⁷¹Ni in the p3/2–f5/2–p1/2–g9/2 shell model with a surface delta force

⁷¹Ni is modelled as 15 neutrons outside an inert ⁵⁶Ni core, in the finite basis of the orbits 1p3/2, 0f5/2, 1p1/2 and 0g9/2 at ε = 0, 0.8, 1.1 and 3.5 MeV. They interact only through the surface delta force −4πA δ(Ω₁₂), with all radial integrals set to 1 and A = 0.25 MeV. Bound the ground-state energy E, the lowest of 13,379 levels.

After allowing for any numerical error, bounds are rounded outwards (lower ones down, upper ones up). Gaps come from the printed numbers, and each set of other percentages is rounded to sum to 100%, counting any unlisted rest.

Some diagonal elements of the interaction V, in MeV:
f5/2–f5/2, J = 0, 2, 4: −0.75, −0.17, −0.07
f5/2–p1/2, J = 2, 3: −0.30, 0
f5/2–g9/2, J = 2…7: 0, −0.06, 0, −0.14, 0, −0.37
p1/2–p1/2, J = 0: −0.25
p1/2–g9/2, J = 4, 5: 0, −0.23
g9/2–g9/2, J = 0, 2, 4, 6, 8: −1.25, −0.30, −0.16, −0.09, −0.05
Between J = 0 pairs in p3/2, f5/2, p1/2, g9/2, V ≈ [−0.50, −0.61, −0.35, −0.79; −0.61, −0.75, −0.43, −0.97; −0.35, −0.43, −0.25, −0.56; −0.79, −0.97, −0.56, −1.25].

Average over all determinants of (p3/2)⁴ (f5/2)⁶ (p1/2)² (g9/2)³. Pair counts times means of the unrounded V are 6·(−0.167) for p3/2–p3/2, 24·(−0.125) for p3/2–f5/2, 8·(−0.125) for p3/2–p1/2, 12·(−0.125) for p3/2–g9/2, 15·(−0.150) for f5/2–f5/2, 12·(−0.125) for f5/2–p1/2, 18·(−0.125) for f5/2–g9/2, 1·(−0.250) for p1/2–p1/2, 6·(−0.125) for p1/2–g9/2 and 3·(−0.139) for g9/2–g9/2. With Σε = 17.5, this centroid gives E ≤ 3.59.

H is the sum over 105 pairs of V + (ε₁ + ε₂)/14, whose lowest eigenvalues are at least −2.494 (J = 0⁺), −0.985 (J = 2⁺), −0.369 (J = 4⁺) and −0.285 (J = 3⁻). So E ≥ 105·(−2.494) ≥ −261.87. By Sasaki's bound one pair state holds at most (15 − 1)/2 = 7 pairs, so filling the multiplets gives E ≥ 7·(−2.494) + 35·(−0.985) + 63·(−0.369) ≥ −75.18.

Minimizing ⟨H⟩ over two-body density matrices that obey necessary conditions gives a lower bound. Coupled to good angular momentum, the matrix has 65 entries. D, Q and G require ⟨O†O⟩ ≥ 0 for O = aa, a†a† and a†a, and T1 and T2 require ⟨O†O + OO†⟩ ≥ 0 for a†a†a† and a†a†a, in blocks labelled by the rank and parity of O. Where a row's optimum clearly violates a block not yet imposed, one is named.
conditions | blocks, largest size | E ≥ | gap | violated eigenvalue | time
D | 13, 6 | −261.83 | 18332% | G(1⁺): −11 | 20 ms
DQ | 26, 6 | −41.96 | 3063% | G(1⁺): −2.2 | 30 ms
DG | 29, 9 | 0.54 | 112% | Q(0⁺): −0.26 | 80 ms
DQG | 42, 9 | 1.19 | 67% | T2(3/2⁺): −0.057 | 80 ms
+T1 | 63, 16 | 1.19 | 67% | T2(3/2⁺): −0.031 | 0.3 s
+T2 | 88, 50 | 1.28 | 60% | – | 1 s
From above, Hartree–Fock (0.2 s) gives 3.30 and diagonalization in the better parity sector (6,679 states, 0.7 s) gives 2.15. So 1.28 ≤ E ≤ 2.15 MeV, with the lower bound from the +T2 row, whose own certificate isn't printed. Gaps to that upper bound are shares of 1.44 MeV, the trial state's gain below the centroid.

In the trial state, the DQG certificate's squares make up its gap of 0.96 MeV (G 93%, Q 7%, D under 1%). Of its 16 G blocks, these matter most. Listed, from unrounded values, are the lowest eigenvalue at the DQ optimum, the MeV lost if the block is dropped, its squares' value in the trial state, and the main transitions in its leading square.
block | eigenvalue | loss | value | transitions
(1⁺) | −2.19 | 0.29 | 0.26 | 38% f5/2→p3/2, 24% p3/2→f5/2, 18% f5/2→f5/2
(3⁺) | −2.19 | 0.14 | 0.26 | 30% f5/2→f5/2, 24% p1/2→f5/2, 20% f5/2→p1/2
(2⁻) | −1.56 | 0.061 | 0.02 | 96% g9/2→f5/2, 4% f5/2→g9/2
(3⁻) | −1.56 | 0.060 | 0.02 | 65% g9/2→p3/2, 31% g9/2→f5/2
(5⁻) | −1.62 | 0.049 | 0.02 | 46% g9/2→p1/2, 36% g9/2→f5/2, 14% g9/2→p3/2
(4⁻) | −1.62 | 0.031 | 0.02 | 43% g9/2→p1/2, 30% g9/2→p3/2, 23% g9/2→f5/2
(2⁺) | −1.17 | 0.019 | 0.01 | 35% f5/2→p3/2, 21% p3/2→f5/2, 19% p1/2→p3/2

The orbits' occupations (uncertified), and the number of pairs in the fullest J = 0 state, with I the total spin:
optimum | p3/2 | f5/2 | p1/2 | g9/2 | pairs | ⟨I²⟩
DQ | 3.23 | 4.64 | 1.52 | 5.62 | 21.29 | −618.2
DQG | 3.92 | 5.81 | 1.93 | 3.34 | 1.75 | 0.0
+T1 | 3.92 | 5.81 | 1.93 | 3.34 | 1.75 | 0.0
+T2 | 3.92 | 5.82 | 1.93 | 3.32 | 1.76 | 0.3
Hartree–Fock | 4.00 | 6.00 | 2.00 | 3.00 | 1.00 | 23.7
diagonalization | 3.94 | 5.87 | 1.95 | 3.24 | 1.32 | 24.8
The +T2 optimum is still no state, as an odd number of nucleons has ⟨I²⟩ ≥ 3/4.

With ⟨H⟩ ≤ 2.15 added, the last rung proves that the lowest state has, on average, 3.43 to 4.00 nucleons in p3/2, 5.07 to 6.00 in f5/2, 1.33 to 2.00 in p1/2 and 2.99 to 4.27 in g9/2.